Two proposed lower bounds for three attracting masses, 1, 2 and 2

In the 3D continuum (ħ = 1), three particles with masses 1, 2 and 2 have
H = p₁²/2 + p₂²/4 + p₃²/4 − 1/r₁₂ − 3/r₁₃ − 3/r₂₃.
E is the bottom of the spectrum at zero total momentum, with no exchange symmetry imposed.
Test these claims.
(a) Replace each −g/r by its tangent in r², −3g/(2d) + gr²/(2d³), with g/d³ = 2mᵢmⱼ. All six modes then have frequency √10, so E ≥ 3√10 − 1.5·(4^(1/3) + 36^(1/3) + 72^(1/3)).
(b) E is concave in the inverse masses and couplings, so they may be replaced by their means, 2/3 and 7/3. Hall and Post's bound then gives E ≥ −(9/8)·(7/3)²/(2/3).

Final and intermediate bounds are rounded outwards (lower ones down, upper ones up) unless marked otherwise, with their coefficients rounded in the safe direction. The gap comes from the printed bounds.

1. A trial state. Any state's mean energy bounds E from above. Put r₁₂ = x + y, r₁₃ = x + z, r₂₃ = y + z, with volume r₁₂r₁₃r₂₃ dx dy dz. For the weight exp(−αx − βy − γz), let Π = αβγ. In units of 1/Π³, the overlap (the integral of 1) is 2(α + β + γ)(αβ + αγ + βγ) − 4Π, and the integral of 1/r₁₂ is 2α²β² + (α + β + γ)Π. By parts, ψ = e^(−F) has ⟨p²⟩ = ⟨∇²F⟩/2. Take ψ = exp(−r₁₂/2 − r₁₃ − 3r₂₃/2).
ψ² has (α, β, γ) = (3, 4, 5), Π = 60 and overlap 2·12·47 − 4·60 = 888. 1/r₁₂ gives 2·12² + 720 = 1008, 1/r₁₃ gives 2·15² + 720 = 1170 and 1/r₂₃ gives 2·20² + 720 = 1520.
Then p₁² gives (1/2)·1008 + 1170 = 1674, p₂² gives (1/2)·1008 + (3/2)·1520 = 2784 and p₃² gives 1170 + (3/2)·1520 = 3450. The kinetic energy is (1/2)·1674 + (1/4)·2784 + (1/4)·3450 = 4791/2 and the net attraction is 1008 + 3·1170 + 3·1520 = 9078.
Multiplying the exponents by λ gives ⟨H⟩ ≤ 2.698λ² − 10.22λ. At λ ≈ 1.894, E ≤ −10.22²/(4·2.698) ≤ −9.67.

2. A bound that holds. Each of these momenta is conjugate to its pair's separation, and is squared using p₁ + p₂ + p₃ = 0:
k₁₂ = 2p₁/3 − p₂/3, k₁₂² = 2p₁²/3 + p₂²/3 − 2p₃²/9
k₁₃ = 0.8p₁ − p₃/5, k₁₃² = 0.8p₁² − 0.16p₂² + p₃²/5
k₂₃ = 0.6p₂ − 0.4p₃, k₂₃² = −0.24p₁² + 0.6p₂² + 0.4p₃²
The kinetic energy is at least 0.214k₁₂² + 0.582k₁₃² + 0.452k₂₃², term by term:
p₁²: (2/3)·0.214 + 0.8·0.582 − 0.24·0.452 ≤ 1/2
p₂²: (1/3)·0.214 − 0.16·0.582 + 0.6·0.452 ≤ 1/4
p₃²: −(2/9)·0.214 + 0.2·0.582 + 0.4·0.452 ≤ 1/4
As ak² − g/r ≥ −g²/(4a), E ≥ −(1/0.214 + 9/0.582 + 9/0.452)/4 ≥ −10.02.

3. The claims.
(a) comes to −4.09 (rounded down), and is false: the trial state lies at least 5.58 below it. −1/r is concave in r², so its tangents lie above it, and the number is an upper bound.
(b) comes to −9.19 (rounded down), and is false: the trial state lies at least 0.48 below it. Concavity runs the other way: the symmetric system is the mean of the six relabellings of this one, so its energy is at least E.

Result: −10.02 ≤ E ≤ −9.67. The gap is 3.6% of the trial state's total binding, 9.67.